Bounds on the lowest ²Σ⁺ and ⁴Σ⁺ levels of BeLiHe⁶⁺ (line, R = 1.5 bohr)

Three electrons move in the continuum around fixed nuclei: Be, He and Li lie on a line in that order, with spacing R, where R = 1.5. In atomic units Ĥ = h₁ + h₂ + h₃ + 1/r₁₂ + 1/r₁₃ + 1/r₂₃, with h = −∇²/2 − 4/r_Be − 2/r_He − 3/r_Li. Energies omit the nuclear repulsion, 6/1.5 + 8/1.5 + 12/3 ≈ 13.333. The point group is C∞v, of whose rotations about the z axis only multiples of 45° are used to sort the states. In each of the sectors ²Σ⁺ (totally symmetric) and ⁴Σ⁺, the levels are E₀ ≤ E₁ ≤ …, with each multiplet counted once. Enclose E₀.

Bounds are rounded outwards (lower ones and ρ down, upper ones up). Percentage gaps come from the printed numbers.

The simplest bound unites the centres. With the hydrogen-like g_A = −∇²/2 − 9/r_A, h = (4/9)g_Be + (2/9)g_He + (1/3)g_Li, so dropping the repulsion and filling each g's shells gives at least −91.125 for doublets (1s² 2s) and −60.75 for quartets (1s 2s 2p). The states of h below −2.07 are counted by the eigenvalues above 1 of its Birman–Schwinger kernel. Expanding that in 1950 Sturmians, with a bound on the rest, shows that eigenvalue number 25 is at most 0.972, so there are only 24: 10×σ + 5×π + 2×δ. Gaussian orbitals |i⟩ approximate those, and 3×σ + 2×π more allow for correlation. Bounds on their residuals prove h ≥ Σ eᵢ|i⟩⟨i| − 2.07(1 − P), where P projects on all 31. These are the main ones used below, with their radius about the centre of charge, their mean inverse distance from each kind of centre (which shows where they sit) and their e:

orbital | √⟨r²⟩ | ⟨1/r_Be⟩ | ⟨1/r_He⟩ | ⟨1/r_Li⟩ | e
1σ | 1.38 | 3.98 | 0.68 | 0.34 | −10.357
2σ | 1.60 | 0.38 | 0.88 | 2.67 | −7.286
3σ | 0.972 | 0.74 | 2.00 | 0.99 | −6.388
1π | 1.50 | 0.90 | 0.77 | 0.43 | −4.358
4σ | 1.3 | 1.01 | 1.04 | 0.71 | −4.096
5σ | 2.1 | 1.01 | 0.54 | 0.32 | −3.758
6σ | 2.0 | 0.55 | 0.79 | 0.63 | −3.304
1δ | 2.0 | 0.52 | 0.57 | 0.41 | −2.825

Without repulsion a configuration has its bare energy, the sum of its e. Bazley's projection restores part of the repulsion: by Cauchy–Schwarz, 1/r₁₂ is at least the operator that is (Q r₁₂ Q)⁻¹ on a set Q of orbital pairs and 0 elsewhere. One use of it is to split Ĥ into pairs, as half the sum of hᵢ + hⱼ + 2/rᵢⱼ. Each term is then above −16.919 (³Σ⁺) as a triplet and −16.929 (¹Σ⁺) as a singlet. That gives (3/4)(−16.919 − 16.929) ≥ −25.386 for doublets, which have on average 3/2 pairs of each kind, and (3/2)(−16.919) ≥ −25.379 for quartets, whose three pairs are all triplets. With the three projected repulsions kept together, a state with an electron outside P is only known to lie above the other two electrons' bound plus that electron's −2.07. That is a ceiling on the bounds, at −18.628 − 2.07 = −20.698 for doublets and −17.275 − 2.07 = −19.345 for quartets. With all pairs in Q, the sectors with the lowest bounds are:

sector | lowest configuration | bare | configurations | E₀ ≥
²Σ⁺ | (1σ)² 2σ | −10.357 − 10.357 − 7.286 = −28.000 | 1515 | −25.186
²Π | (1σ)² 1π | −10.357 − 10.357 − 4.358 = −25.072 | 1946 | −21.734
²Δ | (1σ)² 1δ | −10.357 − 10.357 − 2.825 = −23.539 | 1181 | ceiling
⁴Σ⁺ | 1σ 2σ 3σ | −10.357 − 7.286 − 6.388 = −24.031 | 614 | −22.376
⁴Π | 1σ 2σ 1π | −10.357 − 7.286 − 4.358 = −22.001 | 903 | −20.425
⁴Δ | 1σ 2σ 1δ | −10.357 − 7.286 − 2.825 = −20.468 | 529 | ceiling

The next bare energies in ²Σ⁺ are (1σ)² 3σ at −27.102, 1σ (2σ)² at −24.929 and (1σ)² 4σ at −24.810. The next bare energies in ⁴Σ⁺ are 1σ 2σ 4σ at −21.739, 1σ 2σ 5σ at −21.401 and 1σ 2σ 6σ at −20.947. With Q limited to pairs of the lowest orbitals (17 s in all), the ceiling and the first two levels' bounds are:

orbitals | ²Σ⁺ ceiling | E₀ ≥ | E₁ ≥ | ⁴Σ⁺ ceiling | E₀ ≥ | E₁ ≥
2 | −20.970 | −25.474 | −25.289 | −19.357 | −23.676 | −21.384
3 | −20.955 | −25.451 | −24.025 | −19.349 | −22.481 | −21.376
5 | −20.953 | −25.448 | −24.023 | −19.349 | −22.481 | −21.376
7 | −20.902 | −25.394 | −23.926 | −19.347 | −22.413 | −20.582
11 | −20.892 | −25.383 | −23.909 | −19.347 | −22.403 | −20.177
19 | −20.889 | −25.380 | −23.905 | −19.347 | −22.402 | −20.176
24 | −20.873 | −25.363 | −23.882 | −19.346 | −22.392 | −20.119
27 | −20.839 | −25.328 | −23.844 | −19.346 | −22.386 | −20.112
31 | −20.698 | −25.186 | −23.691 | −19.345 | −22.376 | −20.074

For a normalized ψ of K symmetrized correlated Gaussians, λ = ⟨Ĥ⟩ is an upper bound and r = (Ĥ − λ)ψ is the residual. If λ < ρ ≤ E₁, then (Ĥ − E₀)(Ĥ − ρ) ≥ 0, which gives Temple's E₀ ≥ λ − ‖r‖²/(ρ − λ). Even with half its kinetic energy, h is certified to stay above −23. So with T the electrons' kinetic energy and any s > 0, Ĥ + c ≥ (T + s)/2 for c = 69 + s/2. Dividing the product by Ĥ + c discounts the residual's short wavelengths, and gives the weighted bound E₀ ≥ λ − μ(ρ + c)/(ρ − λ) for a certified μ ≥ 2⟨r|(T + s)⁻¹|r⟩. Both norms are rounded up far enough to cover the rounding of λ.

²Σ⁺ has ρ = −23.691, s = 20 and c = 79:

K | λ | ‖r‖² | μ | Temple's bound | weighted bound | seconds
4 | −24.568 | 107 | 0.503 | −146.6 | −56.291 | 0.09
8 | −24.803 | 79.5 | 0.175 | −96.3 | −33.508 | 0.2
16 | −24.886 | 52.8 | 0.0708 | −69.1 | −28.163 | 0.5
32 | −24.919 | 32.8 | 0.0228 | −51.7 | −25.946 | 2.0
64 | −24.928 | 17.2 | 0.00480 | −38.9 | −25.143 | 6.9
128 | −24.9308 | 7.44 | 0.000847 | −30.94 | −24.9686 | 20
256 | −24.93120 | 3.50 | 0.000153 | −27.76 | −24.93803 | 70

In the last row ρ − λ = 1.24020, so the weighted bound subtracts 0.000153·55.309/1.24020 ≤ 0.00683.

⁴Σ⁺ has ρ = −20.074, s = 20 and c = 79:

K | λ | ‖r‖² | μ | Temple's bound | weighted bound | seconds
4 | −21.860 | 102 | 0.733 | −79.0 | −46.045 | 0.09
8 | −22.178 | 60.4 | 0.222 | −50.9 | −28.396 | 0.2
16 | −22.286 | 41.1 | 0.0846 | −40.9 | −24.540 | 0.5
32 | −22.325 | 24.4 | 0.0270 | −33.2 | −23.032 | 1.4
64 | −22.337 | 12.7 | 0.00688 | −27.95 | −22.517 | 5.8
128 | −22.3402 | 6.46 | 0.00142 | −25.20 | −22.3772 | 19
256 | −22.34078 | 3.21 | 0.000261 | −23.76 | −22.34757 | 75

In the last row ρ − λ = 2.26678, so the weighted bound subtracts 0.000261·58.926/2.26678 ≤ 0.00679.

Here are the lower bounds together. In brackets is each one's gap to the best upper bound, relative to the ionization energy (the ion's ground energy, from a separate trial function, less this level's upper bound: −18.380 + 24.931 = 6.551 for ²Σ⁺) and the mean electron repulsion (1.664 for ⁴Σ⁺).

method | ²Σ⁺ | ⁴Σ⁺
united centres | −91.125 (1010%) | −60.75 (2308%)
bare | −28.000 (47%) | −24.031 (102%)
pairs | −25.386 (6.9%) | −25.379 (183%)
Bazley, 31 orbitals | −25.186 (3.9%) | −22.376 (2.1%)
Temple | −27.76 (43%) | −23.76 (85%)
weighted | −24.93803 (0.10%) | −22.34757 (0.41%)
E₀ ∈ | [−24.93803, −24.93120] | [−22.34757, −22.34078]

⁴Σ⁺ − ²Σ⁺ is in [2.58363, 2.59725], and the first row whose bound on ⁴Σ⁺ proves that order is "bare". Adding at least 13.333 for the centres puts ²Σ⁺ above −11.606, at least 6.491 above separated ground-state Be²⁺ + Li²⁺ + He²⁺ (at most −(4 − 5/16)² − 9/2 ≤ −18.097, by a screened 1s² trial function). Adding at least 13.333 for the centres puts ⁴Σ⁺ above −9.015, at least 5.485 above separated ground-state Be³⁺ + Li²⁺ + He⁺ (−8 − 9/2 − 2 = −14.5). The lowest doublet is ²Σ⁺, as the same methods give ²Π ≥ −21.734 and at least −20.698 in every other sector. The lowest quartet is ⁴Σ⁺, as the same methods give ⁴Π ≥ −20.425 and at least −19.345 in every other sector. The last trial functions have these means, which are not bounds (Σ runs over the electrons or their pairs, and equivalent centres are averaged):

state | kinetic energy | r₁₂ | Σ1/rᵢⱼ | Σ1/r_Be | Σ1/r_He | Σ1/r_Li
²Σ⁺ | 17.755 | 2.15 | 2.874 | 7.660 | 2.139 | 3.547
⁴Σ⁺ | 15.338 | 2.12 | 1.664 | 5.072 | 3.524 | 4.003